Ground-state bootstrap of two coupled Kerr oscillators with two-photon driving

Bosonic modes a and b have, with no cut-off on the number of quanta,
  H = a†²a² + 2a†a + 0.25(a†² + a²) + b†²b² + 2b†b + 0.25(b†² + b²) + 2a†b†ab − 0.5(a†²b² + b†²a²).
Bound its lowest eigenvalue E₀ on both sides.

Bounds, including derived ones, are rounded outwards (lower ones down, upper ones up). Widths and growth factors come from the printed numbers, and keep two significant digits.

Means are taken in a ground state, averaged over b → −b, a → −a, (a, b) → (b, a) and complex conjugation, so they are real. The equations of motion are
  [a, H] = 2a†a² − a†b² + 2b†ab + 0.5a† + 2a
  [b, H] = 2a†ab − b†a² + 2b†b² + 0.5b† + 2b
Stationarity, ⟨[O, H]⟩ = 0, gives
  O = a²: 4⟨a†a³⟩ + 4⟨b†a²b⟩ − 2⟨a†ab²⟩ + 6⟨a²⟩ + ⟨a†a⟩ − ⟨b²⟩ + 0.5 = 0
  O = b²: −2⟨b†a²b⟩ + 4⟨a†ab²⟩ + 4⟨b†b³⟩ − ⟨a²⟩ + 6⟨b²⟩ + ⟨b†b⟩ + 0.5 = 0
No operator lowers the ground energy, so ⟨O†[H, O]⟩ ≥ 0:
  O = a: −2⟨a†²a²⟩ + ⟨b†²a²⟩ − 2⟨a†b†ab⟩ − 0.5⟨a²⟩ − 2⟨a†a⟩ ≥ 0
  O = a†: 2⟨a†²a²⟩ − ⟨b†²a²⟩ + 2⟨a†b†ab⟩ + 0.5⟨a²⟩ + 6⟨a†a⟩ + 2⟨b†b⟩ + 2 ≥ 0
  O = a†a: 2⟨b†²a²⟩ − ⟨a²⟩ ≥ 0
  O = a†b: ⟨a†b†²a³⟩ − ⟨b†³a²b⟩ + 0.5⟨b†a²b⟩ + ⟨b†²a²⟩ − 0.5⟨a†ab²⟩ − 0.5⟨b²⟩ ≥ 0

For a short certificate, H equals −0.051 + Σ v†Gv, where the positive pivots of G's Gaussian elimination show that it is a sum of squares:
  v = (b², a², 1), G = [1, 0.496, 0.151; 0.496, 1, 0.151; 0.151, 0.151, 0.03106], pivots ≈ 1.0, 0.75, 5.8×10⁻⁴
    v†Gv = a†²a² + 0.496(a†²b² + b†²a²) + b†²b² + 0.151(a†² + a²) + 0.151(b†² + b²) + 0.03106
  v = (a, a†), G = [0.99003, 0.099; 0.099, 0.00997], pivots ≈ 0.99, 7.0×10⁻⁵
    v†Gv = 0.099(a†² + a²) + a†a + 0.00997
  v = (b, b†), G = [0.99003, 0.099; 0.099, 0.00997], pivots ≈ 0.99, 7.0×10⁻⁵
    v†Gv = 0.099(b†² + b²) + b†b + 0.00997
  v = (b†a, a†b), G = [1, −0.996; −0.996, 1], pivots ≈ 1.0, 0.0080
    v†Gv = −0.996(a†²b² + b†²a²) + 2a†b†ab + a†a + b†b
So E₀ ≥ −0.051.

By themselves, squares O†O with O above degree 2 add nothing, since their leading terms can't cancel. They count in the rows that impose both ⟨O†O⟩ ≥ 0 and ⟨O†[H, O]⟩ ≥ 0. The table has the least and greatest ⟨H⟩ that the constraints allow, for all O up to a degree, from exactly checked semidefinite duals. The width between them is relative to 0.0501, the best upper bound's gain over the best coherent state, whose energy is about 0.

constraints | free moments | lower | upper | width | seconds
squares only | 9 | −0.05020 | none | — | 0.05
both, degree 2 | 13 | −0.05020 | −0.04922 | 0.020 | 0.1
both, degree 3 | 27 | −0.0500925082 | −0.0500925004 | 1.6×10⁻⁷ | 0.2

A trial state with 30 oscillator states a mode gives E₀ ≤ −0.0500925076. With constraints left out at degree 3, and a looser tolerance that alone can cost up to 6×10⁻¹⁰, each bound's distance from the opposite end of the best interval, [−0.0500925082, −0.0500925076], grows by the factor in brackets:

restriction | lower | upper
O above degree 2 only annihilates | −0.050110 (×29000) | −0.04936 (×94000)
O above degree 2 has at most one creation operator | −0.0500925141 (×11) | −0.04936 (×94000)
no O above degree 2 mixes modes | −0.050110 (×29000) | −0.04990 (×25000)
⟨O†[H, O]⟩ ≥ 0 only to degree 2, stationarity kept | −0.0500925083 (×1.2) | −0.04936 (×94000)
⟨O†O⟩ only to degree 2 | −0.050164 (×1.2×10⁵) | −0.0500898 (×350)

With ⟨H⟩ at most the trial state's energy, the constraints bound other means, beside uncertified values.

mean of | certified at degree 3 | an optimum with squares only
a†a | [0.01000, 0.01001] | 0.010
a†²a² | [0.01010, 0.01011] | 0.010
a†² + a² | [−0.20074, −0.20073] | −0.20
a†b†ab | [0.0000443, 0.0000457] | 0.00010

The vacuum gives E₀ ≤ 0. On the Fock states |0, 0⟩, |0, 2⟩, |2, 0⟩,
  H = [0, 0.25√2, 0.25√2; 0.25√2, 6, −1; 0.25√2, −1, 6],
and the vector (1, −0.07, −0.07) gives E₀ ≤ −0.04950. The variance of a + a† is in [0.8192, 0.8193], below the vacuum's 1. The covariance of a†a and b†b is negative, in [−0.0000560, −0.0000543].